Quantum bond vibrations in a C₁₆H₁₂²⁺ skeleton with one four-membered ring and two six-membered rings

In a Su–Schrieffer–Heeger model without Coulomb terms, 14 π electrons in all, each of spin ½, move on 16 carbon atoms, bonded along 1–2–3–4–5–6–3, 2–12–11–10–4, 5–7–8–9–10, 9–13–14–15–16. The one-electron matrix h has −t on each of the 18 bonds, and each t is the coordinate of its own untruncated oscillator, with the potential (t − 1)²/κ and the quantum ω. In units of an unstrained bond's hopping, κ = 0.6 and ω = 0.1. Enclose the ground energy E, counted from the free oscillators' zero-point energy.

Bounds are rounded outwards (lower ones down, upper ones up), and both terms of a bond's energy are rounded so as to lower it. The tables' gaps come from the printed numbers.

At t = 1, det(x + h) = x¹⁶ − 18x¹⁴ + 125x¹² − 432x¹⁰ + 791x⁸ − 748x⁶ + 325x⁴ − 47x² + 1. The occupied Hückel levels are −2.560, −1.954, −1.713, −1.523, −1.153, −0.895, −0.464, which before rounding give −20.527. A Lewis structure that doubles 1–2, 3–6, 4–10, 5–7, 8–9, 11–12, 13–14, at t = 1.6, gives E ≤ −7·2.6 = −18.2.

At any geometry the electrons' energy is at least −tr|X| − 2μ, with X = h − μ, and tr|X| ≤ tr(A + XA⁻¹X)/2 for every matrix A > 0. That is quadratic in the t's, so H lies above a set of softened harmonic oscillators. For μ = 0 and a diagonal A, each atom adds −A/2. A bond gains −ct², with c the mean of 1/A on its two atoms, and its ground energy is −c/(1 − κc) + (ω/2)(√(1 − κc) − 1).
A = 2.1, as in McClelland's bound, gives E ≥ −16·1.05 − 18(0.6667 + 0.0078) = −28.941. Better, take A = 1.5 on the two atoms with one bond, 2 on the eight atoms with two bonds and 2.4 on the six atoms with three bonds:
one bond of type 1–2: c = 7/12, 1 − κc = 13/20, energy −0.8975 − 0.0097
one bond of type 1–3: c = 13/24, 1 − κc = 27/40, energy −0.8025 − 0.009
four bonds of type 2–2: c = 1/2, 1 − κc = 7/10, energy −0.7143 − 0.0082
seven bonds of type 2–3: c = 11/24, 1 − κc = 29/40, energy −0.6322 − 0.0075
five bonds of type 3–3: c = 5/12, 1 − κc = 3/4, energy −0.5556 − 0.0067
So E ≥ −(2·1.5 + 8·2 + 6·2.4)/2 − 1·0.9072 − 1·0.8115 − 4·0.7225 − 7·0.6397 − 5·0.5623 = −28.5981.

From above, relaxing the bonds to t = 1 + κp, with p the bond order, moves the levels to −3.35, −2.61, −2.32, −2.08, −1.58, −1.30, −0.77, at an elastic cost of 3.764. From the unrounded levels, that determinant gives E ≤ −24.251, and mixing in states with one phonon and one electron–hole pair gives E ≤ −24.311 (40 ms). The unrounded levels' HOMO–LUMO gap goes from 0.305 to 0.597. The tables give upper minus lower bound relative to the upper bound's gain over Hückel, here 3.784. The choice A = |X|, with μ at the Fermi level, makes the inequality exact at one geometry. At the relaxed one its diagonal is 1.21, 2.21, 1.93, 1.92, 2.00, 1.50, 1.81, 1.78, 2.07, 2.10, 1.81, 1.77, 1.78, 1.76, 1.92, 1.40. The first two rows are worked above, and the last bound is a separate certificate with a full matrix A.
A | E ≥ | gap
a number | −28.941 | 122%
by number of bonds | −28.5981 | 113%
|X| with every t ≈ 1.34 | no bound: the oscillators are unstable | undefined
|X| at the relaxed geometry | no bound: the oscillators are unstable | undefined
optimized (60 ms) | −24.555 | 6.4%

The optimized A leaves frequencies of 0.30 to 0.87 times ω. Against the determinant it loses 0.304, 6.7% of that in the potential's minimum and 93.3% in zero-point energy, while the phonon admixture gains 0.060. Uncertified:
bonds | Hückel p | relaxed t | mean t in the lower bound
1–2 | 0.66 | 1.43 | 1.42
2–3 | 0.51 | 1.30 | 1.29
2–12 | 0.48 | 1.26 | 1.26
3–4 | 0.50 | 1.31 | 1.29
3–6 | 0.42 | 1.23 | 1.27
4–5 | 0.32 | 1.17 | 1.19
4–10 | 0.58 | 1.36 | 1.35
5–6 | 0.57 | 1.37 | 1.33
5–7 | 0.60 | 1.35 | 1.35
7–8 | 0.69 | 1.42 | 1.41
8–9 | 0.56 | 1.33 | 1.33
9–10 | 0.50 | 1.30 | 1.29
9–13, 10–11 | 0.51 | 1.28 | 1.29
11–12 | 0.77 | 1.49 | 1.47
13–14 | 0.74 | 1.48 | 1.45
14–15 | 0.51 | 1.26 | 1.27
15–16 | 0.85 | 1.54 | 1.52

one change | range of relaxed t | E ≥, relaxed A | E ≥, optimized A | E ≤ | gap
ω = 0.03 | as above | unstable | −24.349 | −24.270 | 2.1%
ω = 0.3 | as above | unstable | −25.076 | −24.409 | 17%
ω = 0.5 | as above | unstable | −25.543 | −24.490 | 27%
ω = 1 | as above | unstable | −26.589 | −24.648 | 47%
κ = 0.1 | 1.03 to 1.09 | −21.206 | −21.205 | −21.155 | 8.0%
κ = 0.2 | 1.06 to 1.17 | −21.882 | −21.878 | −21.784 | 7.5%
κ = 0.3 | 1.09 to 1.26 | −22.557 | −22.548 | −22.414 | 7.1%
κ = 1.2 | 1.29 to 2.11 | unstable | −28.618 | −28.143 | 6.2%
κ = 1.5 | 1.34 to 2.41 | unstable | −30.690 | −30.079 | 6.4%